H₄³⁺ as an irregular cluster: a lower bound from the local energy, built term by term

An electron moves around these fixed nuclei, with positions (x, y, z) in bohr:
  1: charge 1 at (−0.8, 0.1, 0.8)
  2: charge 1 at (−2.6, −0.3, −0.4)
  3: charge 1 at (1.2, 1.3, −0.2)
  4: charge 1 at (2.3, −1, −0.1)
E is the ground-state energy. In atomic units, without the constant repulsion between the nuclei, H = −∇²/2 + V, where V is the sum over the nuclei of −(charge)/(distance from the nucleus). Write Δ for ∇².
A variational calculation with many Gaussians gives E ≈ −1.7253 (computed). The task is to prove a lower bound without a basis set.

Terms that are alike share a coefficient, and are written as sums:
  Σ is over all the nuclei
  Σ_A is over nucleus 1
  Σ_B is over nucleus 2
  Σ_C is over nucleus 3
  Σ_D is over nucleus 4
  Σ_K is over the pair (1, 2), 2.2 apart
  Σ_L is over the pair (1, 3), 2.5 apart
  Σ_M is over the pair (3, 4), 2.6 apart
  Σ_N is over the pair (1, 4), 3.4 apart
Inside a sum, a is the electron's distance from the first nucleus and b from the second. So |∇a| = 1 and Δa = 2/a, and c = ∇a·∇b is the cosine of the angle between the directions to the two nuclei. Also r² = x² + y² + z².

The local energy of φ = exp(−S) is
  W = Hφ/φ = V + ΔS/2 − |∇S|²/2.
For any state ψ, integration by parts gives ⟨ψ|H − W|ψ⟩ = ∫|∇ψ − ψ∇φ/φ|²/2 ≥ 0, so E ≥ inf W (Barta's inequality). Here S must be finite inside the region. It may have cusps, but no kink across a surface, which would add a delta function to W. W is concave in the coefficients of S, so optimizing them is a convex problem with one constraint for each configuration, and only a few constraints are active. Adding a multiple of f to S changes W at the rate Δf/2 − ∇S·∇f. It can raise the best bound by at most its coefficient times the sum of these rates, weighted by the active constraints' Lagrange multipliers. Limits are for ε → 0⁺. Where W diverges, the constraint is that its leading coefficient is not negative, and the rates are those of that coefficient. The rates use the printed coefficients. Multipliers and optimized values are only computed. The multipliers add up to 1, apart from those where W diverges, and negligible ones are left out. “Proved” means that W ≥ the bound was verified for all configurations by interval arithmetic on boxes, with 1/r as a coordinate far away, and with each pole bounded through its coefficient. Proved bounds are rounded down, and the gaps and their percentages come from the bounds and E as printed.

Start with S = α Σ_A(a) + β Σ_B(a) + γ Σ_C(a) + δ Σ_D(a), a product of orbitals on all the nuclei. W's poles at the nuclei must not be negative, so α ≥ 1, β ≥ 1, γ ≥ 1 and δ ≥ 1. But far away all the ∇a are parallel, so |∇S|² tends to at least 16, and the best bound is only −8. S needs each cusp only near its own nucleus.

Each new term comes from a scan of simple ones, with additive constants sized from the variational calculation. Every candidate in turn is added, with all the coefficients roughly optimized, and one is picked by how close its bound comes to the computed E, with a penalty for a long formula. The other candidates shown are sampled afterwards, favouring those that gain, but leaving out any that beat it or nearly tie. Pairs of the candidates shown are tried too, though some may be skipped. A pair is kept only if it looks clearly better than those tried that include the term picked and have no tiny coefficient. The search also tries dropping a term that it added earlier. These tries are reported only when they are adopted.

Round 1. About 290 candidates are tried for a term ηf, including these:
  f = Σ_L(ln(a + b)), Δf = Σ_L(2/(a(a + b)) + 2/(b(a + b)) − 2(1 + c)/(a + b)²).
  f = ln(Σ(exp(−a))), for which, with m for the sum, ∇m = Σ((−exp(−a))∇a), Δm = Σ((1 − 2/a) exp(−a)) and Δf = Δm/m − |∇m|²/m².
  f = y/√(5 + r²), Δf = 3r²y/((5 + r²)²√(5 + r²)) − 5y/((5 + r²)√(5 + r²)).
  f = Σ_N(b/(3 + a)), Δf = Σ_N(2/(b(3 + a)) − 2b/(a(3 + a)²) − 2c/(3 + a)² + 2b/(3 + a)³).
  f = Σ_A(ln(5 + a²)), Δf = Σ_A(6/(5 + a²) − 4a²/(5 + a²)²).
  f = Σ_L(ln(a² + b²)), Δf = Σ_L(12/(a² + b²) − 4a²/(a² + b²)² − 4b²/(a² + b²)² − 8abc/(a² + b²)²).
With all the coefficients optimized again:
  f | best η | bound
  Σ_L(ln(a + b)) | 1.6 | −5.57
  ln(Σ(exp(−a))) | −1.1 | −1.82
  y/√(5 + r²) | no gain (meaning under about 1% of what is left to gain)
  Σ_N(b/(3 + a)) | −7.3 | −3.89
  Σ_A(ln(5 + a²)) | no gain
  Σ_L(ln(a² + b²)) | no gain
Keep ln(Σ(exp(−a))), so that S = α Σ_A(a) + β Σ_B(a) + γ Σ_C(a) + δ Σ_D(a) + η ln(Σ(exp(−a))).
With η = −1.1, δ = 0.08, γ = 0.1, β = 0.11 and α = 0.16, E ≥ −1.82 is proved, which leaves a gap of 0.095 to the computed E.
At the optimum, the active constraints are:
  (1) (−0.1, −0.1, −0.2), 1.2 from nucleus 1: multiplier 0.41
  (2) (−1.37, 0.23, 1.13), 0.67 from nucleus 1: multiplier 0.37
  (3) (1.86, 1.33, −0.24), 0.66 from nucleus 3: multiplier 0.22

Round 2. About 290 candidates are tried for a term ζf, including these:
  f = ln(0.7 Σ_A(exp(−1.2a)) + Σ_B(exp(−1.2a)) + Σ_C(exp(−1.2a)) + Σ_D(exp(−1.2a))).
  f = ln(1.5 Σ_A(exp(−1.2a)) + Σ_B(exp(−1.2a)) + Σ_C(exp(−1.2a)) + Σ_D(exp(−1.2a))).
  f = Σ_K((a − b)²/(a + b)²), Δf = Σ_K(4(a − b)/(a(a + b)²) − 4(a − b)/(b(a + b)²) + 4(1 − c)/(a + b)² − 4(a − b)²/(a(a + b)³) − 4(a − b)²/(b(a + b)³) + 12(1 + c)(a − b)²/(a + b)⁴).
  f = Σ_L(ln(5 + ab)), Δf = Σ_L(2a/(b(5 + ab)) + 2b/(a(5 + ab)) + 2c/(5 + ab) − a²/(5 + ab)² − b²/(5 + ab)² − 2abc/(5 + ab)²).
  f = Σ_L(ln(a + b)).
  f = Σ_M((a − b)⁴), Δf = Σ_M(8(a − b)³/a − 8(a − b)³/b + 24(1 − c)(a − b)²).
  f = ln(Σ_A(exp(−0.5a)) + 0.5 Σ_B(exp(−0.5a)) + Σ_C(exp(−0.5a)) + Σ_D(exp(−0.5a))).
With all the coefficients optimized again:
  f | rates at (1), (2), (3) | weighted sum | best ζ | bound
  ln(0.7 Σ_A(exp(−1.2a)) + Σ_B(exp(−1.2a)) + Σ_C(exp(−1.2a)) + Σ_D(exp(−1.2a))) | 0.18, −0.022, −0.091 | 0.046 | 0.75 | −1.797
  ln(1.5 Σ_A(exp(−1.2a)) + Σ_B(exp(−1.2a)) + Σ_C(exp(−1.2a)) + Σ_D(exp(−1.2a))) | 0.11, −0.17, −0.046 | −0.028 | −0.13 | −1.815
  Σ_K((a − b)²/(a + b)²) | 0.13, 0.38, 0.026 | 0.20 | 0.035 | −1.811
  Σ_L(ln(5 + ab)) | 0.056, 0.058, 0.014 | 0.048 | 0.16 | −1.811
  Σ_L(ln(a + b)) | 0.13, −0.22, −0.31 | −0.096 | −0.20 | −1.806
  Σ_M((a − b)⁴) | 3.4, 1.8, 40 | 11 | 0.00039 | −1.815
  ln(Σ_A(exp(−0.5a)) + 0.5 Σ_B(exp(−0.5a)) + Σ_C(exp(−0.5a)) + Σ_D(exp(−0.5a))) | −0.080, 0.028, 0.046 | −0.012 | −0.96 | −1.810
Keep ln(0.7 Σ_A(exp(−1.2a)) + Σ_B(exp(−1.2a)) + Σ_C(exp(−1.2a)) + Σ_D(exp(−1.2a))), so that S = α Σ_A(a) + β Σ_B(a) + γ Σ_C(a) + δ Σ_D(a) + η ln(Σ(exp(−a))) + ζ ln(0.7 Σ_A(exp(−1.2a)) + Σ_B(exp(−1.2a)) + Σ_C(exp(−1.2a)) + Σ_D(exp(−1.2a))).
With ζ = 0.7, η = −2, δ = 0.06, γ = 0.104, β = 0.07 and α = 0.12, E ≥ −1.801 is proved, which leaves a gap of 0.076.
At the optimum, the active constraints are:
  (1) (0.5, 0.3, −0.5), 1.3 from nucleus 3: multiplier 0.42
  (2) (−1.25, −0.04, 1.3), 0.69 from nucleus 1: multiplier 0.35
  (3) (1.8, 1.35, −0.2), 0.60 from nucleus 3: multiplier 0.17
  (4) (1.1, 0.7, 0.7), 1.1 from nucleus 3: multiplier 0.06

Round 3. About 280 candidates are tried for a term κf, including these:
  f = xy/(5 + r²)², Δf = 24r²xy/(5 + r²)⁴ − 28xy/(5 + r²)³.
  f = Σ_D(ln(0.5 + a²)), Δf = Σ_D(6/(0.5 + a²) − 4a²/(0.5 + a²)²).
  f = Σ_N(ln(a² + b²)), Δf = Σ_N(12/(a² + b²) − 4a²/(a² + b²)² − 4b²/(a² + b²)² − 8abc/(a² + b²)²).
  f = ln(Σ_A(exp(−a)) + Σ_B(exp(−a)) + 0.5 Σ_C(exp(−a)) + Σ_D(exp(−a))).
With all the coefficients optimized again:
  f | rates at (1), (2), (3), (4) | weighted sum | best κ | bound
  xy/(5 + r²)² | −0.0063, −0.0045, −0.016, −0.019 | −0.0081 | −1.0 | −1.793
  Σ_D(ln(0.5 + a²)) | 0.22, −0.41, 0.044, 0.16 | −0.034 | −0.057 | −1.796
  Σ_N(ln(a² + b²)) | 0.417, −0.365, −0.315, 0.359 | 0.015 | no gain
  ln(Σ_A(exp(−a)) + Σ_B(exp(−a)) + 0.5 Σ_C(exp(−a)) + Σ_D(exp(−a))) | 0.065, 0.011, −0.028, 0.086 | 0.032 | 0.62 | −1.777
Keep ln(Σ_A(exp(−a)) + Σ_B(exp(−a)) + 0.5 Σ_C(exp(−a)) + Σ_D(exp(−a))), so that S = α Σ_A(a) + β Σ_B(a) + γ Σ_C(a) + δ Σ_D(a) + η ln(Σ(exp(−a))) + ζ ln(0.7 Σ_A(exp(−1.2a)) + Σ_B(exp(−1.2a)) + Σ_C(exp(−1.2a)) + Σ_D(exp(−1.2a))) + κ ln(Σ_A(exp(−a)) + Σ_B(exp(−a)) + 0.5 Σ_C(exp(−a)) + Σ_D(exp(−a))).
With κ = 0.6, ζ = 1.1, η = −3.1, δ = 0.05, γ = 0.07, β = 0.07 and α = 0.14, E ≥ −1.78 is proved, which leaves a gap of 0.055.
At the optimum, the active constraints are:
  (1) (−0.96, 0.37, 1.37), 0.65 from nucleus 1: multiplier 0.38
  (2) (−1.3, −0.2, −0.5), 1.3 from nucleus 2: multiplier 0.24
  (3) (0.6, 0.1, −0.4), 1.4 from nucleus 3: multiplier 0.18
  (4) (1.84, 1.21, −0.27), 0.65 from nucleus 3: multiplier 0.15
  (5) (−0.6, −0.2, −0.2), 1.1 from nucleus 1: multiplier 0.05

Round 4. About 260 candidates are tried for a term νf, including these:
  f = Σ_L(1/(5 + ab)), Δf = Σ_L(−2a/(b(5 + ab)²) − 2b/(a(5 + ab)²) − 2c/(5 + ab)² + 2a²/(5 + ab)³ + 2b²/(5 + ab)³ + 4abc/(5 + ab)³).
  f = Σ_C(ln(5 + a²)), Δf = Σ_C(6/(5 + a²) − 4a²/(5 + a²)²).
  f = Σ_L(ln(a + b)).
  f = xyz/(5 + r²)², Δf = 24r²xyz/(5 + r²)⁴ − 36xyz/(5 + r²)³.
With all the coefficients optimized again:
  f | rates at (1), (2), (3), (4), (5) | weighted sum | best ν | bound
  Σ_L(1/(5 + ab)) | 0.012, 0.012, −0.0036, 0.0098, 0.0049 | 0.0085 | 1.3 | −1.770
  Σ_C(ln(5 + a²)) | −0.20, 0.026, 0.22, 0.24, 0.11 | 0.011 | no gain
  Σ_L(ln(a + b)) | −0.18, −0.059, 0.11, −0.26, 0.025 | −0.10 | −0.13 | −1.768
  xyz/(5 + r²)² | 0.024, 0.011, 0.00048, 0.011, 0.0067 | 0.014 | 0.14 | −1.776
Keep Σ_L(ln(a + b)), so that S = α Σ_A(a) + β Σ_B(a) + γ Σ_C(a) + δ Σ_D(a) + η ln(Σ(exp(−a))) + ζ ln(0.7 Σ_A(exp(−1.2a)) + Σ_B(exp(−1.2a)) + Σ_C(exp(−1.2a)) + Σ_D(exp(−1.2a))) + κ ln(Σ_A(exp(−a)) + Σ_B(exp(−a)) + 0.5 Σ_C(exp(−a)) + Σ_D(exp(−a))) + ν Σ_L(ln(a + b)).
With ν = −0.13, κ = 0.6, ζ = 1.1, η = −3.1, δ = 0.055, γ = 0.11, β = 0.07 and α = 0.182, E ≥ −1.77 is proved, which leaves a gap of 0.045.

Round 5. About 260 candidates are tried for a term τf, including these:
  f = Σ_N((a − b)²), Δf = Σ_N(12 − 4a/b − 4b/a − 4c).
  f = Σ_C(ln(2 + a²)), Δf = Σ_C(6/(2 + a²) − 4a²/(2 + a²)²).
  f = Σ_K(1/(a² + b²)), Δf = Σ_K(−12/(a² + b²)² + 8a²/(a² + b²)³ + 8b²/(a² + b²)³ + 16abc/(a² + b²)³).
  f = Σ_K((a − b)⁴), Δf = Σ_K(8(a − b)³/a − 8(a − b)³/b + 24(1 − c)(a − b)²).
  f = ln(Σ_A(exp(−0.8a)) + Σ_B(exp(−0.8a)) + Σ_C(exp(−0.8a)) + 1.5 Σ_D(exp(−0.8a))).
  f = Σ_L(ln(a² + b²)).
  f = Σ_L(ab/(0.3 + a + b)), Δf = Σ_L(2a/(b(0.3 + a + b)) + 2b/(a(0.3 + a + b)) + 2c/(0.3 + a + b) − 2a(2 + c)/(0.3 + a + b)² − 2b(2 + c)/(0.3 + a + b)² + 4ab(1 + c)/(0.3 + a + b)³).
With all the coefficients optimized again:
  f | best τ | bound
  Σ_N((a − b)²) | −0.00090 | −1.767
  Σ_C(ln(2 + a²)) | 0.054 | −1.766
  Σ_K(1/(a² + b²)) | 0.036 | −1.766
  Σ_K((a − b)⁴) | no gain
  ln(Σ_A(exp(−0.8a)) + Σ_B(exp(−0.8a)) + Σ_C(exp(−0.8a)) + 1.5 Σ_D(exp(−0.8a))) | no gain
  Σ_L(ln(a² + b²)) | 0.050 | −1.759
  Σ_L(ab/(0.3 + a + b)) | −0.083 | −1.760
Keep Σ_L(ln(a² + b²)), so that S = α Σ_A(a) + β Σ_B(a) + γ Σ_C(a) + δ Σ_D(a) + η ln(Σ(exp(−a))) + ζ ln(0.7 Σ_A(exp(−1.2a)) + Σ_B(exp(−1.2a)) + Σ_C(exp(−1.2a)) + Σ_D(exp(−1.2a))) + κ ln(Σ_A(exp(−a)) + Σ_B(exp(−a)) + 0.5 Σ_C(exp(−a)) + Σ_D(exp(−a))) + ν Σ_L(ln(a + b)) + τ Σ_L(ln(a² + b²)).
With τ = 0.05, ν = −0.27, κ = 0.54, ζ = 1.05, η = −2.99, δ = 0.058, γ = 0.12, β = 0.066 and α = 0.192, E ≥ −1.761 is proved, which leaves a gap of 0.036.

So far, S = 0.192 Σ_A(a) + 0.066 Σ_B(a) + 0.12 Σ_C(a) + 0.058 Σ_D(a) − 2.99 ln(Σ(exp(−a))) + 1.05 ln(0.7 Σ_A(exp(−1.2a)) + Σ_B(exp(−1.2a)) + Σ_C(exp(−1.2a)) + Σ_D(exp(−1.2a))) + 0.54 ln(Σ_A(exp(−a)) + Σ_B(exp(−a)) + 0.5 Σ_C(exp(−a)) + Σ_D(exp(−a))) − 0.27 Σ_L(ln(a + b)) + 0.05 Σ_L(ln(a² + b²))
gives E ≥ −1.761. The gap is 2.1% of the binding energy, −E.

The search went further. Those steps are left out, as each gained little or was not proved, but they did lead to a better bound. The best one proved is E ≥ −1.757, which leaves a gap of 0.032, and comes from
  S = 0.193 Σ_A(a) + 0.095 Σ_B(a) + 0.133 Σ_C(a) + 0.08 Σ_D(a) − 3.182 ln(Σ(exp(−a))) + 1.1 ln(0.7 Σ_A(exp(−1.2a)) + Σ_B(exp(−1.2a)) + Σ_C(exp(−1.2a)) + Σ_D(exp(−1.2a))) + 0.6 ln(Σ_A(exp(−a)) + Σ_B(exp(−a)) + 0.5 Σ_C(exp(−a)) + Σ_D(exp(−a))) − 0.2 Σ_L(ln(a + b)) + 0.04 Σ_L(ln(a² + b²)) + 0.8 ln(Σ(1/(3 + a))).